Euler–Rayleigh sums for a finite-range well in three dimensions

(a) A particle in three dimensions has H = p² − λv, with ħ = 1, v = 1/r − 1 for r < 1 and v = 0 beyond. Enclose the coupling λ₁ above which it has a negative level. Also bound the next such coupling λ₂ with the same symmetry.
(b) Enclose the coupling λ₁ above which it has a negative level with angular momentum ℓ = 1. The rest is as in (a).
(c) Enclose the coupling λ₁ above which it has a negative level with angular momentum ℓ = 2. The rest is as in (a).

Bounds are rounded outwards (lower ones down, upper ones up). Gaps and percentages come from the rounded numbers as printed.

(a) The lowest state f is radial. Here ∇²f = f″ + 2f′/r, with weight r². At zero energy f ∝ 1/r outside, so f′(1) = −f(1). The regular solution of −∇²f = λvf is Σ(−λ)ᵏfₖ, with f₀ = 1, and each rⁿ in vfₖ puts rⁿ⁺²/((n + 2)(n + 3)) into fₖ₊₁. With cₖ = fₖ(1) + fₖ′(1), Σ(−λ)ᵏcₖ is entire of order ½ and equals Π(1 − λ/λⱼ). Newton's identities give sₖ = Σλⱼ⁻ᵏ, and sₖ^(−1/k) < λ₁ < sₖ₋₁/sₖ.

Order 1:
  f₁ = r/2 − r²/6
  c₁ = 1 − 1/2 = 1/2
  s₁ = c₁ = 1/2
so λ₁ ≥ 2.

Order 2:
  f₂ = r²/12 − r³/18 + r⁴/120
  c₂ = 1/4 − 2/9 + 1/24 = 5/72
  s₂ = c₁s₁ − 2c₂ = 1/4 − 5/36 = 1/9
so λ₁ ≥ 3 and λ₁ ≤ 4.5.

Order 3:
  f₃ = r³/144 − r⁴/144 + 23r⁵/10800 − r⁶/5040
  c₃ = 1/36 − 5/144 + 23/1800 − 1/720 = 1/225
  s₃ = c₁s₂ − c₂s₁ + 3c₃ = 1/18 − 5/144 + 1/75 = 41/1200
so λ₁ ≥ 3.081 and λ₁ ≤ 3.253.

Order 4:
  f₄ = r⁴/2880 − r⁵/2160 + 7r⁶/32400 − 11r⁷/264600 + r⁸/362880
  c₄ = 1/576 − 1/360 + 49/32400 − 11/33075 + 1/40320 = 2069/12700800
  s₄ = c₁s₃ − c₂s₂ + c₃s₁ − 4c₄ = 41/2400 − 5/648 + 1/450 − 2069/3175200 = 3473/317520
so λ₁ ≥ 3.0921 and λ₁ ≤ 3.1237.

So 3.0921 ≤ λ₁ ≤ 3.1237, a gap of 1.0% of λ₁ itself. Numerically (uncertified) λ₁ ≈ 3.09417. On the same scale the lower bounds 2.0000, 3.0000, 3.0810 and 3.0921 miss it by 35%, 3.0%, 0.43% and 0.067%, and the upper bounds 4.5000, 3.2530 and 3.1237 by 45%, 5.1% and 0.95%.

Removing the first term from s₂, which works best, gives λ₂ ≥ (1/9 − 1/3.1237²)^(−1/2) ≥ 10.7, against about 13.9 (uncertified).

(b) Writing ψ = rYf(r), with Y a spherical harmonic, makes f a radial function in 5 dimensions, with ∇²f = f″ + 4f′/r and weight r⁴. At zero energy f ∝ 1/r³ outside, so f′(1) = −3f(1). The regular solution of −∇²f = λvf is Σ(−λ)ᵏfₖ, with f₀ = 1, and each rⁿ in vfₖ puts rⁿ⁺²/((n + 2)(n + 5)) into fₖ₊₁. With cₖ = fₖ(1) + fₖ′(1)/3, Σ(−λ)ᵏcₖ is entire of order ½ and equals Π(1 − λ/λⱼ).

Order 1:
  f₁ = r/4 − r²/10
  c₁ = 1/3 − 1/6 = 1/6
  s₁ = c₁ = 1/6
so λ₁ ≥ 6.

Order 2:
  f₂ = r²/40 − 7r³/360 + r⁴/280
  c₂ = 1/24 − 7/180 + 1/120 = 1/90
  s₂ = c₁s₁ − 2c₂ = 1/36 − 1/45 = 1/180
so λ₁ ≥ 13.4 and λ₁ ≤ 30.

Order 3:
  f₃ = r³/720 − r⁴/630 + 29r⁵/50400 − r⁶/15120
  c₃ = 1/360 − 1/270 + 29/18900 − 1/5040 = 31/75600
  s₃ = c₁s₂ − c₂s₁ + 3c₃ = 1/1080 − 1/540 + 31/25200 = 23/75600
so λ₁ ≥ 14.86 and λ₁ ≤ 18.27.

Order 4:
  f₄ = r⁴/20160 − r⁵/13440 + 109r⁶/2721600 − 97r⁷/10584000 + r⁸/1330560
  c₄ = 1/8640 − 1/5040 + 109/907200 − 97/3175200 + 1/362880 = 41/4233600
  s₄ = c₁s₃ − c₂s₂ + c₃s₁ − 4c₄ = 23/453600 − 1/16200 + 31/453600 − 41/1058400 = 59/3175200
so λ₁ ≥ 15.23 and λ₁ ≤ 16.38.

So 15.23 ≤ λ₁ ≤ 16.38, a gap of 7.5% of λ₁ itself. Numerically (uncertified) λ₁ ≈ 15.396. On the same scale the lower bounds 6.00, 13.40, 14.86 and 15.23 miss it by 61%, 13%, 3.5% and 1.1%, and the upper bounds 30.00, 18.27 and 16.38 by 95%, 19% and 6.4%.

Removing the first term from s₃, which works best, gives λ₂ ≥ (23/75600 − 1/16.38³)^(−1/3) ≥ 23.5, against about 34.6 (uncertified).

(c) Writing ψ = r²Yf(r), with Y a spherical harmonic, makes f a radial function in 7 dimensions, with ∇²f = f″ + 6f′/r and weight r⁶. At zero energy f ∝ 1/r⁵ outside, so f′(1) = −5f(1). The regular solution of −∇²f = λvf is Σ(−λ)ᵏfₖ, with f₀ = 1, and each rⁿ in vfₖ puts rⁿ⁺²/((n + 2)(n + 7)) into fₖ₊₁. With cₖ = fₖ(1) + fₖ′(1)/5, Σ(−λ)ᵏcₖ is entire of order ½ and equals Π(1 − λ/λⱼ).

Order 1:
  f₁ = r/6 − r²/14
  c₁ = 1/5 − 1/10 = 1/10
  s₁ = c₁ = 1/10
so λ₁ ≥ 10.

Order 2:
  f₂ = r²/84 − 5r³/504 + r⁴/504
  c₂ = 1/60 − 1/63 + 1/280 = 11/2520
  s₂ = c₁s₁ − 2c₂ = 1/100 − 11/1260 = 2/1575
so λ₁ ≥ 28 and λ₁ ≤ 78.8.

Order 3:
  f₃ = r³/2016 − 11r⁴/18144 + r⁵/4200 − r⁶/33264
  c₃ = 1/1260 − 11/10080 + 1/2100 − 1/15120 = 17/151200
  s₃ = c₁s₂ − c₂s₁ + 3c₃ = 1/7875 − 11/25200 + 17/50400 = 1/36000
so λ₁ ≥ 33 and λ₁ ≤ 45.8.

Order 4:
  f₄ = r⁴/72576 − r⁵/45360 + 383r⁶/29937600 − 223r⁷/69854400 + r⁸/3459456
  c₄ = 1/40320 − 1/22680 + 383/13608000 − 223/29106000 + 1/1330560 = 1019/523908000
  s₄ = c₁s₃ − c₂s₂ + c₃s₁ − 4c₄ = 1/360000 − 11/1984500 + 17/1512000 − 1019/130977000 = 1829/2619540000
so λ₁ ≥ 34.5 and λ₁ ≤ 39.8.

So 34.5 ≤ λ₁ ≤ 39.8, a gap of 15% of λ₁ itself. Numerically (uncertified) λ₁ ≈ 35.63. On the same scale the lower bounds 10.0, 28.0, 33.0 and 34.5 miss it by 72%, 21%, 7.4% and 3.2%, and the upper bounds 78.8, 45.8 and 39.8 by 121%, 29% and 12%.

Removing the first term from s₃, which works best, gives λ₂ ≥ (1/36000 − 1/39.8³)^(−1/3) ≥ 43.7, against about 63.1 (uncertified).